Bounds on the charge gap of an 11-site piece of the square lattice in the Hubbard model

The sites, with one orbital each, lie on a square grid:

 1   2   3   4   5
     6       7   8   9
                10  11

The 12 nearest-neighbour bonds are 1–2–3–4–5, 7–8–9, 10–11, 2–6, 4–7, 5–8, 8–10 and 9–11. The Hamiltonian is H = −t Σ hᵢⱼ + U Σ nᵢ↑nᵢ↓, where hᵢⱼ = Σσ (c†ᵢσ cⱼσ + h.c.) hops along a bond. Here t = 1 and U = 12, so energies are in units of t.

E(N) is the lowest energy of this finite lattice model with N electrons and any spin. We bound Δ = E(12) + E(10) − 2E(11).

Bounds are rounded outwards (lower ones down, upper ones up). Differences and percentages come from the printed numbers.

The one-electron levels are ±2.506, ±1.882, ±1.414, ±0.424 and 0 (three times), so 11 free electrons leave an open shell, with three in the three orbitals at 0. The graph is bipartite, so particle–hole symmetry gives E(12) = E(10) + 12.

energy | N = 10 | N = 11 | N = 12 | second difference
free electrons | −12.452 | −12.452 | −12.452 | 0.000
least interaction energy | 0 | 0 | 12 | 12
best determinant found (upper bounds) | −3.342 | −1.970 | 8.658 | 9.256
Lanczos vector (upper bounds) | −4.297 | −2.503 | 7.703 | 8.412

The Lanczos vectors have spins 0, 3/2 and 0. To prove Δ > 0, lower bounds on E(10) and E(12) must add up to more than 2×(−2.503) = −5.006. For each N we minimize ⟨H⟩ over moments for which ⟨A†B⟩ is a positive semidefinite matrix and ⟨A†(Σnᵢ − N)⟩ = 0, averaging over the eight permutations of the sites that preserve H, and verify the dual solution in interval arithmetic. For N = 11 every multiplet has a member with total Sᶻ = ½, so that is fixed too. Rung 0 draws A and B from 1, cᵢσ, nᵢ, nᵢ↑nᵢ↓, cᵢ↑cᵢ↓ and the spins Sᵢ, and each later rung adds a family, all together with adjoints, spin-rotated images and i ↔ j.

rung | added | most moments | seconds | E(10) ≥ | E(11) ≥ | E(12) ≥ | Δ ≥ | Δ ≤
0 | – | 261 | 0.3 | −12.452 | −12.452 | −0.452 | −7.898 | 28.310
1 | nᵢ↓cᵢ↑ on the 11 sites | 351 | 0.3 | −6.465 | −3.523 | 5.535 | 4.076 | 10.452
2 | Sᶻᵢcⱼ↑ + S⁻ᵢcⱼ↓ on the 12 bonds | 657 | 0.9 | −5.351 | −2.877 | 6.649 | 6.304 | 9.160
3 | Sᶻᵢcₖ↑ + S⁻ᵢcₖ↓ on the 14 pairs i, k two bonds apart | 1184 | 3.2 | −4.987 | −2.609 | 7.013 | 7.032 | 8.624
4 | Sᶻᵢ(nⱼ↓ − ½)cⱼ↑ + S⁻ᵢ(nⱼ↑ − ½)cⱼ↓ on the 12 bonds | 1786 | 9.4 | −4.742 | −2.552 | 7.258 | 7.522 | 8.510
5 | c†c and cc on all 55 pairs (the D, Q and G conditions) | 3489 | 48 | −4.659 | −2.549 | 7.341 | 7.688 | 8.504
6 | S⁺ᵢcⱼ↓ on the 12 bonds | 4149 | 53 | −4.658 | −2.549 | 7.342 | 7.690 | 8.504

Rung 1 is the first to prove Δ > 0. By the last, 11 electrons are favoured over both 10 and 12 for every chemical potential between −2.503 + 4.658 = 2.155 and 7.342 + 2.503 = 9.845. Rung 2 shows that the determinants' 9.256 is too high. The last brackets on the three energies are 0.361, 0.046 and 0.361 wide, which makes that on Δ 0.814 wide, or 9.7% of the trial states' |Δ|.

Rung 4 gives these bounds when it is told less about the sector.

rung 4 with | E(10) ≥ | E(11) ≥ | E(12) ≥ | Δ ≥ | Δ ≤
no condition on Sᶻ | −4.742 | −2.552 | 7.258 | 7.522 | 8.510
only ⟨Σnᵢ⟩ = N | −4.744 | −2.552 | 7.256 | 7.518 | 8.510

These are some of the last rung's uncertified moments, with the symmetry-averaged trial states' in brackets.

moment | N = 10 | N = 11 | N = 12
⟨n₁⟩ | 0.961 (0.974) | 1.000 (1.000) | 1.039 (1.026)
⟨n₂⟩ | 0.901 (0.911) | 1.000 (1.000) | 1.099 (1.089)
⟨n₃⟩ | 0.884 (0.848) | 1.000 (1.000) | 1.116 (1.152)
⟨n₄⟩ | 0.853 (0.801) | 1.000 (1.000) | 1.147 (1.199)
⟨n₅⟩ | 0.893 (0.880) | 1.000 (1.000) | 1.107 (1.120)
⟨n₈⟩ | 0.835 (0.834) | 1.000 (1.000) | 1.165 (1.166)
⟨n₉⟩ | 0.934 (0.959) | 1.000 (1.000) | 1.065 (1.041)
Σ⟨nᵢ↑nᵢ↓⟩ | 0.154 (0.154) | 0.198 (0.192) | 1.155 (1.155)

Around other electron numbers, rung 4 gives:

N | E(N) ≥ | E(N) ≤ | Δ ≥ | trial Δ | Δ ≤
7 | −7.991 | −7.840 | – | – | –
8 | −7.343 | −6.804 | −0.614 | 0.133 | 1.211
9 | −6.231 | −5.635 | −0.815 | 0.169 | 1.361
10 | −4.742 | −4.297 | −0.189 | 0.456 | 1.346
11 | −2.552 | −2.503 | 7.522 | 8.412 | 8.510
12 | 7.258 | 7.703 | −0.189 | 0.456 | 1.346
13 | 17.769 | 18.365 | −0.815 | 0.169 | 1.361
14 | 28.657 | 29.196 | −0.614 | 0.133 | 1.211
15 | 40.009 | 40.160 | – | – | –